Chiral XY chain in the potential (1 − cos x) + 0.2(1 − cos 3x)

An infinite classical chain has planar spins at angles xᵢ, and H = Σ [W(xᵢ₊₁ − xᵢ) + V(xᵢ)], with W(d) = 1 − cos(d − a) and V(x) = (1 − cos x) + 0.2(1 − cos 3x). Bound the least energy per site, E₀, over all configurations and mean twists, for a = 45°, 75°, 95°, 115°, 145° and 170°.

Bounds are rounded outwards (lower ones down, upper ones up). Gaps come from the printed bounds.

Give the link from x to y the energy W(y − x) + (V(x) + V(y))/2 + u(y) − u(x). For any bounded u the last two terms telescope, so the cheapest link bounds E₀ from below. The symmetry (x, y) → (−y, −x) allows an odd u, so take u = Σ bₘ sin mx, with m = 1 to n. A linear program chooses the bₘ, and interval arithmetic on a refined grid, with a bound on the curvature between its points, proves each minimum. By periodicity only |y − x − a| ≤ π matters.

For a = 45°, the trial state, from a search of periodic ones, has every x = 0°. It gives E₀ ≤ 0.29290. With u = 0 a cheapest link runs from about −13° to 13°, and changes sin x by 0.45, which a chain cannot do on average. Percentages are relative to the upper bound.

n | bₘ | lower bound | gap
0 | – | 0.124 | 58%
1 | 0.7 | 0.29287 | 0.010%

For a = 75°, the trial state has every x = 0°. It gives E₀ ≤ 0.74119, while states with mean steps of 51.4° and 60° lie 16% and 19% higher (such comparisons use unrounded energies, and omit rivals with periods over 7 sites, which can lie closer or slightly lower). With u = 0 a cheapest link runs from about −23° to 23°, and changes sin x by 0.78.

n | bₘ | lower bound | gap
0 | – | 0.333 | 55%
1 | 0.637 | 0.6887 | 7.1%
2 | 0.718, 0.122 | 0.74117 | 0.0027%

For a = 95°, the trial state takes x = 18.7°, 112°, 248°, 341.3° and repeats 360° further on, a mean step of 90°. It gives E₀ ≤ 0.94416, while states with mean steps of 72° and 102.9° lie 2.4% and 3.7% higher. With u = 0 a cheapest link runs from about −31° to 31°, and changes sin x by 1.0.

n | bₘ | lower bound | gap
0 | – | 0.514 | 46%
1 | 0.41 | 0.8668 | 8.2%
2 | 0.4172, 0.0584 | 0.94218 | 0.21%
3 | 0.4227, 0.0711, −0.0106 | 0.94320 | 0.10%

For a = 115°, the trial state takes x = 0°, 108.1°, 251.9° and repeats 360° further on, a mean step of 120°. It gives E₀ ≤ 0.94490, while states with mean steps of 102.9° and 90° lie 3.9% and 7.1% higher. With u = 0 a cheapest link runs from about −94° to 9°, and changes sin x by 1.2. A step is skipped if the linear program's unrounded optimum gains under 0.1% on the step before.

n | bₘ | lower bound | gap
0 | – | 0.652 | 31%
1 | 0.278 | 0.93994 | 0.52%
2 | – | gains under 0.1% | –
3 | 0.2558, 0.0013, −0.0362 | 0.94468 | 0.023%

For a = 145°, the trial state takes x = 107.8°, 252.2°, 360° and repeats 360° further on, a mean step of 120°. It gives E₀ ≤ 1.03242, while states with mean steps of 144° and 154.3° lie 2.9% and 4.8% higher. With u = 0 a cheapest link runs from about −111° to 15°, and changes sin x by 1.2.

n | bₘ | lower bound | gap
0 | – | 0.790 | 23%
1 | 0.17 | 0.9728 | 5.8%
2 | 0.157, −0.028 | 0.9774 | 5.3%
3 | 0.1886, −0.0366, 0.0685 | 1.0168 | 1.5%
5 | not listed | 1.03234 | 0.0077%

For a = 170°, the trial state takes x = 125.6°, 335.6° and repeats 360° further on, a mean step of 180°. It gives E₀ ≤ 1.05822, while states with mean steps of 154.3° and 144° lie 4.9% and 9.5% higher. With u = 0 a cheapest link runs from about −122° to 21°, and changes sin x by 1.2.

n | bₘ | lower bound | gap
0 | – | 0.9622 | 9.1%
1 | 0.07 | 1.0427 | 1.5%
2 | 0.062, −0.056 | 1.04902 | 0.87%
3 | 0.069, −0.070, −0.009 | 1.05135 | 0.65%
5 | not listed | 1.05804 | 0.017%

The lower bounds took 4 s.